BO¹¹⁺ at a bond length of 0.1: a two-sided bound from Temple's inequality, with a James–Coolidge function

Electrons 1 and 2 move around two fixed nuclei on the z axis: A, of charge 8, at z = −0.05, and B, of charge 5, at z = 0.05. Electron 1's distances from them are a₁ and b₁, electron 2's are a₂ and b₂, u is the distance between the electrons, and ∇ acts on the coordinates of both. E is the ground-state energy. In atomic units, without the constant Coulomb energy between A and B,
  H = −∇²/2 + V, with V = −8/a₁ − 8/a₂ − 5/b₁ − 5/b₂ + 1/u.
The task is to bound E from both sides, without a basis set. Proved bounds are rounded outwards at each step, starting from unrounded values, and the window comes from the printed bounds.

Use the prolate spheroidal coordinates λ₁ = (a₁ + b₁)/0.1 and μ₁ = (a₁ − b₁)/0.1, let p₁ = λ₁² − μ₁², and likewise for electron 2, so that V = 1/u − 260λ₁/p₁ − 260λ₂/p₂ + 60μ₁/p₁ + 60μ₂/p₂. The ground state is unique and positive, so it is a function of λ₁, μ₁, λ₂, μ₂ and u that is symmetric in 1 and 2. With Δ = ∇²,
  |∇λ₁|² = 400(λ₁² − 1)/p₁, |∇μ₁|² = 400(1 − μ₁²)/p₁, |∇u|² = 2, Δλ₁ = 800λ₁/p₁, Δμ₁ = −800μ₁/p₁, Δu = 4/u,
  ∇λ₁·∇u = (λ₁(p₁ − λ₂² − μ₂² + 400u²) + 2λ₂μ₁μ₂)/(2up₁),
  ∇μ₁·∇u = −(μ₁(−p₁ − λ₂² − μ₂² + 400u²) + 2λ₁λ₂μ₂)/(2up₁),
and likewise with 1 and 2 exchanged. The other products of gradients are 0.

Let E₁ be the next level among states of this form. On these states (H − E)(H − E₁) ≥ 0, as no level lies between. For a trial state with mean ⟨H⟩ < E₁ and variance σ² = ⟨H²⟩ − ⟨H⟩², that gives
  ⟨H⟩ − σ²/(E₁ − ⟨H⟩) ≤ E ≤ ⟨H⟩ (Temple's inequality).
E₁ may be replaced by a proved lower bound that is still above ⟨H⟩, but not by a variational estimate, which is too high. So first bound E₁ from below.

Leaving out the repulsion can only lower each level, and leaves sums of two orbital energies. The two orbitals have opposite angular momenta about the axis, and a larger angular momentum costs more. The lowest such state of this form is 1σ², and every other is at least as high as 1σ2σ or 1π².

To bound the orbital energies from below, let T = (k² − ∇²)/2 for one electron, and let −U be its attraction to the nuclei. By the Birman–Schwinger principle, it has as many levels below −k²/2 as kT⁻¹U has eigenvalues above k. For one nucleus of charge Z, that operator's eigenvalues are Z/n, and its eigenfunctions are the Sturmians of shell n, which are hydrogen-like orbitals that all have the exponent k. Keep the shells n ≤ N on each nucleus, and raise its other eigenvalues to Z/(N + 1). The result is the constant 13/(N + 1) plus an operator of finite rank, whose eigenvalues come from the Sturmians' overlaps, such as (1 + kR) exp(−kR) for two 1s Sturmians a distance R apart. Solving for k, separately for each parity in x and y, gives these lower bounds:
  orbital | N = 1 | N = 2 | N = 3
  1σ | −71.77 | −70.69 | −70.45
  2σ | −24.33 | −22.51 | −22.35
  1π | −21.14 | −20.71 | −20.66
Those for N = 3 were verified in interval arithmetic. They give −92.80 for 1σ2σ and −41.32 for 1π², which proves E₁ ≥ −92.8.

Now take ψ = P exp(−S), with P a polynomial and S = α(λ₁ + λ₂) + β(μ₁ + μ₂). Then
  Hψ = (WP + ∇S·∇P − ΔP/2) exp(−S), with W = V + ΔS/2 − |∇S|²/2.
If every term of P has a factor 1 + u/2 or u², the pole 1/u cancels. The variance is the mean square of Hψ/ψ − ⟨H⟩, the deviation of the local energy. The tables of regions show where that is large, but do not steer the search. Each round screens the unused terms in a fixed list of 46, with rough integrals and exponents. It shortlists the three that look best and, at random, up to three that look poorer, optimizes these more accurately, and keeps whichever gives the least σ². From round 4 on, it also keeps the runner-up, not counting near-ties, if that cuts σ² by a further 12% or so. For each state that is kept, P is optimized again after S is rounded. These rounds are only computed, and the last state is then treated rigorously.

Start with S = 0.57(λ₁ + λ₂) + 0.17(μ₁ + μ₂) and P = 1 + u/2.
Then ⟨H⟩ ≈ −133.5 and σ² ≈ 140. Temple's correction is about 140/41 ≈ 3.4.

Round 1. Of five regions, which may overlap, these have the largest shares of the variance:
  region | probability | share of σ² | mean deviation there
  u < 0.1 | 12% | 28% | within ±0.5
  an electron within 0.05 of a nucleus | 22% | 76% | −2
  μ₁μ₂ > 0.4 | 11% | 22% | −10
With the parameters that minimize σ² for each shortlisted term:
  term | its coefficient | ⟨H⟩ | σ²
  (1 + u/2)(λ₁μ₁ + λ₂μ₂) | no gain (meaning under about 1%)
  (1 + u/2)(λ₁μ₂² + λ₂μ₁²) | 0.013 | −133.63 | 40.8
  (1 + u/2)(μ₁²μ₂ + μ₁μ₂²) | −0.012 | −133.53 | 136
  (1 + u/2)(λ₁μ₁² + λ₂μ₂²) | 0.040 | −133.56 | 39.2
  (1 + u/2)(μ₁² + μ₂²) | 0.053 | −133.65 | 11.3
Keep (1 + u/2)(μ₁² + μ₂²). Rounded, S = 0.558(λ₁ + λ₂) + 0.154(μ₁ + μ₂) and P = (1 + u/2)(1 + 0.05(μ₁² + μ₂²)).
Then ⟨H⟩ ≈ −133.64 and σ² ≈ 12. Temple's correction is about 12/41 ≈ 0.29.

Round 2. Of five regions, which may overlap, these have the largest shares of the variance:
  region | probability | share of σ² | mean deviation there
  u < 0.1 | 12% | 29% | −3
  an electron within 0.05 of a nucleus | 22% | 38% | −0.1
  μ₁μ₂ > 0.4 | 11% | 20% | −2.9
With the parameters that minimize σ² for each shortlisted term:
  term | its coefficient | ⟨H⟩ | σ²
  u²(λ₁ + λ₂) | −0.060 | −133.69 | 7.16
  u²(λ₁μ₂ + λ₂μ₁) | no gain
  (1 + u/2)(λ₁² + λ₂²) | −0.0026 | −133.68 | 7.46
  u² | −0.76 | −133.70 | 4.43
Keep u². Rounded, S = 0.552(λ₁ + λ₂) + 0.154(μ₁ + μ₂) and P = (1 + u/2)(1 + 0.054(μ₁² + μ₂²)) − 0.7u².
Then ⟨H⟩ ≈ −133.70 and σ² ≈ 4.5. Temple's correction is about 4.5/41 ≈ 0.11.

Round 3. Of five regions, which may overlap, these have the largest shares of the variance:
  region | probability | share of σ² | mean deviation there
  u < 0.1 | 12% | 27% | −1.5
  an electron within 0.05 of a nucleus | 22% | 51% | within ±0.05
  μ₁μ₂ > 0.4 | 11% | 21% | −0.2
With the parameters that minimize σ² for each shortlisted term:
  term | its coefficient | ⟨H⟩ | σ²
  (1 + u/2)(λ₁² + λ₂²) | −0.0014 | −133.70 | 3.56
  u²(λ₁μ₁μ₂ + λ₂μ₁μ₂) | −0.0096 | −133.70 | 4.34
  u²(λ₁² + λ₂²) | 0.0013 | −133.70 | 4.37
  u³ | 0.63 | −133.70 | 4.10
  u²(λ₁²μ₂ + λ₂²μ₁) | no gain
  (1 + u/2)(μ₁³ + μ₂³) | 0.0027 | −133.70 | 4.10
Keep (1 + u/2)(λ₁² + λ₂²). Rounded, S = 0.547(λ₁ + λ₂) + 0.154(μ₁ + μ₂) and P = (1 + u/2)(1 + 0.054(μ₁² + μ₂²) − 0.0014(λ₁² + λ₂²)) − 0.6u².
Then ⟨H⟩ ≈ −133.70 and σ² ≈ 3.6. Temple's correction is about 3.6/41 ≈ 0.088.

Round 4. Of five regions, which may overlap, these have the largest shares of the variance:
  region | probability | share of σ² | mean deviation there
  u < 0.1 | 12% | 27% | −1.6
  an electron within 0.05 of a nucleus | 22% | 50% | −0.2
  μ₁μ₂ > 0.4 | 11% | 20% | −0.3
With the parameters that minimize σ² for each shortlisted term:
  term | its coefficient | ⟨H⟩ | σ²
  (1 + u/2)(λ₁³ + λ₂³) | 0.00031 | −133.71 | 2.60
  u³ | 0.99 | −133.71 | 2.73
  u²(λ₁μ₁² + λ₂μ₂²) | no gain
  u²(λ₁² + λ₂²) | 0.0053 | −133.71 | 2.71
Keep (1 + u/2)(λ₁³ + λ₂³). Rounded, S = 0.54(λ₁ + λ₂) + 0.155(μ₁ + μ₂) and P = (1 + u/2)(1 + 0.053(μ₁² + μ₂²) − 0.0043(λ₁² + λ₂²) + 0.0003(λ₁³ + λ₂³)) − 0.6u².
Then ⟨H⟩ ≈ −133.71 and σ² ≈ 2.7. Temple's correction is about 2.7/41 ≈ 0.066.

Round 5. Of five regions, which may overlap, these have the largest shares of the variance:
  region | probability | share of σ² | mean deviation there
  u < 0.1 | 12% | 25% | −1.2
  an electron within 0.05 of a nucleus | 22% | 54% | within ±0.05
  μ₁μ₂ > 0.4 | 11% | 21% | −0.1
With the parameters that minimize σ² for each shortlisted term:
  term | its coefficient | ⟨H⟩ | σ²
  u²(λ₁ + λ₂) | 0.039 | −133.71 | 2.11
  u²(μ₁² + μ₂²) | −0.071 | −133.71 | 2.26
  (1 + u/2)(λ₁ + λ₂) | 0.056 | −133.71 | 1.63
  u⁴(μ₁ + μ₂) | no gain
  u³ | 0.78 | −133.71 | 2.07
The table's best two together give σ² ≈ 1.35.
Keep (1 + u/2)(λ₁ + λ₂) and u³. Rounded, S = 0.583(λ₁ + λ₂) + 0.154(μ₁ + μ₂) and P = (1 + u/2)(1 + 0.066(μ₁² + μ₂²) − 0.007(λ₁² + λ₂²) + 0.00043(λ₁³ + λ₂³) + 0.06(λ₁ + λ₂)) − 1.1u² + 0.8u³.
Then ⟨H⟩ ≈ −133.71 and σ² ≈ 1.4. Temple's correction is about 1.4/41 ≈ 0.034.

Round 6. With the parameters that minimize σ² for each shortlisted term:
  term | its coefficient | ⟨H⟩ | σ²
  (1 + u/2)(μ₁³ + μ₂³) | 0.0033 | −133.711 | 1.03
  u²(λ₁² + λ₂²) | −0.0086 | −133.712 | 1.16
  u³(λ₁ + λ₂) | −0.085 | −133.712 | 1.22
  u²(λ₁λ₂μ₁ + λ₁λ₂μ₂) | no gain
The table's best two together give σ² ≈ 0.843.
Keep (1 + u/2)(μ₁³ + μ₂³) and u²(λ₁² + λ₂²). Rounded, S = 0.583(λ₁ + λ₂) + 0.157(μ₁ + μ₂) and P = (1 + u/2)(1 + 0.066(μ₁² + μ₂²) − 0.0077(λ₁² + λ₂²) + 0.0006(λ₁³ + λ₂³) + 0.06(λ₁ + λ₂) + 0.003(μ₁³ + μ₂³)) − 1.3u² + 2u³ − 0.009u²(λ₁² + λ₂²).
Then ⟨H⟩ ≈ −133.712 and σ² ≈ 0.86. Temple's correction is about 0.86/41 ≈ 0.021.

Round 7. Of five regions, which may overlap, these have the largest shares of the variance:
  region | probability | share of σ² | mean deviation there
  u < 0.1 | 13% | 24% | 0.1
  an electron within 0.05 of a nucleus | 22% | 53% | −0.1
  μ₁μ₂ > 0.4 | 11% | 25% | within ±0.05
With the parameters that minimize σ² for each shortlisted term:
  term | its coefficient | ⟨H⟩ | σ²
  (1 + u/2)(λ₁²λ₂ + λ₁λ₂²) | −0.000053 | −133.713 | 0.814
  u²(λ₁μ₂ + λ₂μ₁) | no gain
  (1 + u/2)(λ₁μ₂² + λ₂μ₁²) | 0.0011 | −133.713 | 0.763
  u²(λ₁μ₂² + λ₂μ₁²) | 0.0037 | −133.713 | 0.828
  u²(λ₁ + λ₂) | 0.039 | −133.713 | 0.807
  u²(λ₁λ₂μ₁ + λ₁λ₂μ₂) | no gain
The table's best two together give σ² ≈ 0.627.
Keep (1 + u/2)(λ₁μ₂² + λ₂μ₁²) and u²(λ₁ + λ₂). Rounded, S = 0.6(λ₁ + λ₂) + 0.157(μ₁ + μ₂) and P = (1 + u/2)(1 + 0.066(μ₁² + μ₂²) − 0.0087(λ₁² + λ₂²) + 0.00077(λ₁³ + λ₂³) + 0.087(λ₁ + λ₂) + 0.003(μ₁³ + μ₂³) + 0.002(λ₁μ₂² + λ₂μ₁²)) − 1.7u² + 1.7u³ − 0.018u²(λ₁² + λ₂²) + 0.1u²(λ₁ + λ₂).
Then ⟨H⟩ ≈ −133.713 and σ² ≈ 0.64. Temple's correction is about 0.64/41 ≈ 0.016.

Round 8. With the parameters that minimize σ² for each shortlisted term:
  term | its coefficient | ⟨H⟩ | σ²
  (1 + u/2)(λ₁μ₁² + λ₂μ₂²) | 0.0025 | −133.714 | 0.569
  u³(μ₁²μ₂ + μ₁μ₂²) | no gain
Two more, within 2% of the best, are left out of the table.
Keep (1 + u/2)(λ₁μ₁² + λ₂μ₂²). Rounded, S = 0.602(λ₁ + λ₂) + 0.157(μ₁ + μ₂) and P = (1 + u/2)(1 + 0.064(μ₁² + μ₂²) − 0.0085(λ₁² + λ₂²) + 0.00076(λ₁³ + λ₂³) + 0.089(λ₁ + λ₂) + 0.003(μ₁³ + μ₂³) + 0.002(λ₁μ₂² + λ₂μ₁²) + 0.003(λ₁μ₁² + λ₂μ₂²)) − 1.8u² + 1.6u³ − 0.018u²(λ₁² + λ₂²) + 0.11u²(λ₁ + λ₂).
Then ⟨H⟩ ≈ −133.713 and σ² ≈ 0.59. Temple's correction is about 0.59/41 ≈ 0.014.

Round 9. Of five regions, which may overlap, these have the largest shares of the variance:
  region | probability | share of σ² | mean deviation there
  u < 0.1 | 12% | 22% | within ±0.05
  an electron within 0.05 of a nucleus | 22% | 54% | −0.2
  μ₁μ₂ > 0.4 | 11% | 24% | 0.3
With the parameters that minimize σ² for each shortlisted term:
  term | its coefficient | ⟨H⟩ | σ²
  u²(λ₁λ₂μ₁ + λ₁λ₂μ₂) | no gain
  u²(μ₁ + μ₂) | no gain
  μ₁μ₂u² | −0.092 | −133.714 | 0.522
  u²(λ₁²μ₂ + λ₂²μ₁) | no gain
  μ₁μ₂(1 + u/2) | −0.0040 | −133.714 | 0.506
  (1 + u/2)(λ₁μ₁μ₂ + λ₂μ₁μ₂) | −0.00098 | −133.714 | 0.518
Keep μ₁μ₂(1 + u/2). Rounded, S = 0.605(λ₁ + λ₂) + 0.158(μ₁ + μ₂) and P = (1 + u/2)(1 + 0.064(μ₁² + μ₂²) − 0.0086(λ₁² + λ₂²) + 0.0008(λ₁³ + λ₂³) + 0.094(λ₁ + λ₂) + 0.0037(μ₁³ + μ₂³) + 0.0023(λ₁μ₂² + λ₂μ₁²) + 0.003(λ₁μ₁² + λ₂μ₂²) − 0.004μ₁μ₂) − 1.9u² + 1.6u³ − 0.02u²(λ₁² + λ₂²) + 0.13u²(λ₁ + λ₂).
Then ⟨H⟩ ≈ −133.714 and σ² ≈ 0.52. Temple's correction is about 0.52/41 ≈ 0.013.

Round 10. With the parameters that minimize σ² for each shortlisted term:
  term | its coefficient | ⟨H⟩ | σ²
  (1 + u/2)(λ₁²μ₁ + λ₂²μ₂) | 0.00031 | −133.714 | 0.489
  u²(μ₁² + μ₂²) | −0.074 | −133.714 | 0.464
  u²(μ₁³ + μ₂³) | 0.014 | −133.714 | 0.499
One more, within 2% of the best, is left out of the table.
Keep u²(μ₁² + μ₂²). Rounded, S = 0.605(λ₁ + λ₂) + 0.158(μ₁ + μ₂) and P = (1 + u/2)(1 + 0.062(μ₁² + μ₂²) − 0.0085(λ₁² + λ₂²) + 0.0008(λ₁³ + λ₂³) + 0.093(λ₁ + λ₂) + 0.004(μ₁³ + μ₂³) + 0.0035(λ₁μ₂² + λ₂μ₁²) + 0.003(λ₁μ₁² + λ₂μ₂²) − 0.0048μ₁μ₂) − 1.9u² + 1.7u³ − 0.02u²(λ₁² + λ₂²) + 0.13u²(λ₁ + λ₂) − 0.07u²(μ₁² + μ₂²).
Then ⟨H⟩ ≈ −133.714 and σ² ≈ 0.48. Temple's correction is about 0.48/41 ≈ 0.012.

Round 11. Of five regions, which may overlap, these have the largest shares of the variance:
  region | probability | share of σ² | mean deviation there
  u < 0.1 | 12% | 23% | −0.1
  an electron within 0.05 of a nucleus | 22% | 54% | −0.1
  μ₁μ₂ > 0.4 | 11% | 25% | within ±0.05
With the parameters that minimize σ² for each shortlisted term:
  term | its coefficient | ⟨H⟩ | σ²
  (1 + u/2)(μ₁ + μ₂) | no gain
  μ₁μ₂u² | −0.069 | −133.714 | 0.446
  (1 + u/2)(λ₁²μ₁ + λ₂²μ₂) | 0.00030 | −133.714 | 0.447
  (1 + u/2)(λ₁μ₁ + λ₂μ₂) | 0.0020 | −133.714 | 0.430
  u²(μ₁ + μ₂) | no gain
  (1 + u/2)(λ₁μ₂ + λ₂μ₁) | no gain
Keep (1 + u/2)(λ₁μ₁ + λ₂μ₂). Rounded, S = 0.605(λ₁ + λ₂) + 0.159(μ₁ + μ₂) and P = (1 + u/2)(1 + 0.062(μ₁² + μ₂²) − 0.0085(λ₁² + λ₂²) + 0.0008(λ₁³ + λ₂³) + 0.093(λ₁ + λ₂) + 0.004(μ₁³ + μ₂³) + 0.0035(λ₁μ₂² + λ₂μ₁²) + 0.0036(λ₁μ₁² + λ₂μ₂²) − 0.005μ₁μ₂ + 0.002(λ₁μ₁ + λ₂μ₂)) − 1.9u² + 1.7u³ − 0.02u²(λ₁² + λ₂²) + 0.13u²(λ₁ + λ₂) − 0.07u²(μ₁² + μ₂²).
Then ⟨H⟩ ≈ −133.714 and σ² ≈ 0.45. Temple's correction is about 0.45/41 ≈ 0.011.

Round 12. With the parameters that minimize σ² for each shortlisted term:
  term | its coefficient | ⟨H⟩ | σ²
  u²(μ₁²μ₂ + μ₁μ₂²) | no gain
  μ₁μ₂u³ | −0.13 | −133.714 | 0.421
  u³(μ₁²μ₂ + μ₁μ₂²) | no gain
  u³(λ₁μ₂ + λ₂μ₁) | no gain
  μ₁μ₂u² | −0.067 | −133.714 | 0.413
One more, within 2% of the best, is left out of the table.
Keep μ₁μ₂u². Rounded, S = 0.606(λ₁ + λ₂) + 0.159(μ₁ + μ₂) and P = (1 + u/2)(1 + 0.062(μ₁² + μ₂²) − 0.0084(λ₁² + λ₂²) + 0.00077(λ₁³ + λ₂³) + 0.094(λ₁ + λ₂) + 0.004(μ₁³ + μ₂³) + 0.0036(λ₁μ₂² + λ₂μ₁²) + 0.003(λ₁μ₁² + λ₂μ₂²) − 0.004μ₁μ₂ + 0.002(λ₁μ₁ + λ₂μ₂)) − 1.9u² + 1.5u³ − 0.02u²(λ₁² + λ₂²) + 0.14u²(λ₁ + λ₂) − 0.08u²(μ₁² + μ₂²) − 0.07μ₁μ₂u².
Then ⟨H⟩ ≈ −133.714 and σ² ≈ 0.42. Temple's correction is about 0.42/41 ≈ 0.010.
In one more round, the best shortlisted term cuts σ² by less than 4%, so stop here.

For the last state kept, Neumann's expansion of 1/u reduces the integrals to one dimension, where they were enclosed in interval arithmetic. One term of (Hψ)² has a factor 1/u², which that expansion can't treat. It is the square of a vector's component along the line between the electrons, and where they are close it was bounded by the whole vector's square, which adds a little to the variance. The result is ⟨H⟩ ≈ −133.71401 and σ² ≤ 0.424. Temple's correction is at most 0.424/40.9 ≤ 0.0104, which proves −133.7245 ≤ E ≤ −133.7140, a window of 0.011.